Exactly solvable pieces for the SU(3) Heisenberg model on a bond-depleted body-centred cubic lattice, J = (1, 3/4)

SU(3) spins, each with three colours, sit on an infinite body-centred cubic lattice with 1/4 of its bonds removed. Its 3D cell has two sites (A, B), and B(0,0,1) is B shifted by (0,0,1) cells. Each cell's six bonds form two symmetry classes:
class 1, J₁ = 1: A–B, A–B(0,0,1), A–B(−1,−1,0), A–B(−1,−1,1) (making sheets)
class 2, J₂ = 3/4: A–A(1,0,0), A–A(0,1,0) (making sheets)
H = Σ J Pᵢⱼ counts each bond once, and Pᵢⱼ swaps two sites' colours. Bound the ground-state energy per site, e.

Decimal bounds are rounded outwards (lower ones down, upper ones up). Gaps and percentages come from the printed numbers.

Let pₖ be the mean of ⟨P⟩ over class k. The classes have 2 and 1 bonds per site, so e = 2p₁ + (3/4)p₂. An operator inequality on a small piece, averaged over its symmetry copies, constrains p₁ and p₂ in any state. Minimizing e under such constraints gives a lower bound. A piece's sites are numbered as listed. The sum C of all swaps within a set equals Σ (column − row) over the boxes of its Young diagram, which has at most three rows, and subsets' diagrams combine by the Littlewood–Richardson rule. Diagrams are given by row lengths, in the order of the C terms.

Single bonds allow −1 ≤ p₁, p₂ ≤ 1, so e ≥ −11/4, with the optimum p = (−1, −1).

Stars.
(a) On the four-arm star {A, B, B(0,0,1), B(−1,−1,0), B(−1,−1,1)}, P₁₂+P₁₃+P₁₄+P₁₅ = C(1…5) − C(2…5) has minimum −2, at [2,2,1] [2,2] (C = −2, 0) and [3,1,1] [3,1] (C = 0, 2), and next −1, at [4,1] [4] (C = 5, 6). Its four bonds of class 1 give 4p₁ ≥ −2, which the last optimum's −4 violates.
(b) On the eight-arm star {A, B, A(1,0,0), A(−1,0,0), A(0,1,0), A(0,−1,0), B(0,0,1), B(−1,−1,0), B(−1,−1,1)}, P₁₂+P₁₃+P₁₄+P₁₅+P₁₆+P₁₇+P₁₈+P₁₉ = C(1…9) − C(2…9) has minimum −2, at [4,4,1] [4,4] (C = 6, 8), [5,3,1] [5,3] (C = 8, 10), [6,2,1] [6,2] (C = 12, 14) and others, and next −1. Its bonds 1–2, 1–7, 1–8, 1–9 (class 1) and 1–3, 1–4, 1–5, 1–6 (class 2) give 4p₁ + 4p₂ ≥ −2, which the last optimum's −8 violates.
By (a) and (b), e = (5/16)(4p₁) + (3/16)(4p₁ + 4p₂) ≥ −5/8 − 3/8 = −1, now at p = (−1/2, 0).

Complete multipartite pieces.
(c) On the square {A, A(0,0,1), B(0,0,1), B(−1,−1,1)} (opposite corners first), P₁₃+P₁₄+P₂₃+P₂₄ = C(1…4) − C(3,4) − C(1,2) has minimum −2, at [2,1,1] [2] [1,1] (C = −2, 1, −1) and [2,2] [2] [2] (C = 0, 1, 1), up to swapping like groups of sites, and next 0, for example at [2,1,1] [1,1] [1,1] (C = −2, −1, −1). Its four bonds of class 1 give 4p₁ ≥ −2, which the last optimum's −2 just meets.
They gain nothing, as p = (−1/2, 0) still satisfies all 5 inequalities kept for these pieces. The others aren't listed here.

Trial states give upper bounds.
A group of n sites, antisymmetrized in n colours, has P = −1 inside. Between groups of n and m sites with s colours in common, ⟨P⟩ = s/(nm).
Colour {A, B(0,0,1)} with 1,2, {A(0,1,0), B(−1,0,0)} with 1,2, {B(0,1,0)} with 3 and {A(0,2,0)} with 3, and repeat by (1,2,0), (1,−1,0) and (0,0,1). Then p₁ = (2 × (−1) + 8 × 0 + 2 × 1/2)/12 = −1/12 and p₂ = (4 × 0 + 2 × 1/2)/6 = 1/6, so e ≤ −1/24 < −0.0416.
Colour {A, A(0,0,1), B(0,0,1)} with 1,2,3 and {B, A(0,0,−1), B(0,0,−1)} with 1,2,3, and repeat by (2,1,0), (1,−1,0) and (0,1,1). Then p₁ = (4 × (−1) + 8 × 1/3)/12 = −1/9 and p₂ = 1/3, so e ≤ 1/36 < 0.0278.
Random colours have e = 11/12, and the first state gains 23/24 on that.

Each row keeps the pieces above it, except in the last column. Gaps run from the exact fractions above to the −1/24 of the first state, relative to that gain.
pieces added | inequalities kept for these pieces (the strongest for each left side) | e ≥ | gap | e ≥ from these and single bonds
single bonds | 4 | −2.7500 | 283% | −2.7500
stars | 7 | −1.0000 | 100% | −1.0000
complete multipartite pieces | 5 | −1.0000 | 100% | −1.3750
The last column also rests on:
  2p₁ + 2p₂ ≥ −2, from equal weights on the square {A, B(−1,0,0), A(−1,0,0), A(0,1,0)} (opposite corners first)
  for complete multipartite pieces, e = (5/16)(4p₁) + (3/8)(2p₁ + 2p₂) ≥ −5/8 − 3/4 = −11/8
Of the inequalities kept in all rows together, eight aren't printed above, as no bound in the table needs them.

So −1.0000 ≤ e ≤ −0.0416. The first state leaves slack 5/3 in (a) and 7/3 in (b). Multiplied by 5/16 and 3/16, that is 54% and 46% of the gap of 23/24. With e ≤ −1/24, single bonds and the lettered inequalities force −0.500 ≤ p₁ ≤ 0.267; p₂ ≥ −0.767.

With unweighted pieces alone, the bound depends on the number of colours as follows:
colours | inequalities that decide | e ≥
2 | 4p₁ ≥ −1 (four-arm star); 4p₁ + 4p₂ ≥ −1 (eight-arm star) | −1/2
3 | 4p₁ ≥ −2 (four-arm star); 4p₁ + 4p₂ ≥ −2 (eight-arm star) | −1
4 | 4p₁ ≥ −3 (four-arm star); 4p₁ + 4p₂ ≥ −3 (eight-arm star) | −3/2
5 | p₁ ≥ −1 (bond); 4p₁ + 4p₂ ≥ −4 (eight-arm star) | −2
6 | p₁ ≥ −1 (bond); 4p₁ + 4p₂ ≥ −5 (eight-arm star) | −35/16
8 | p₁ ≥ −1 (bond); 4p₁ + 4p₂ ≥ −7 (eight-arm star) | −41/16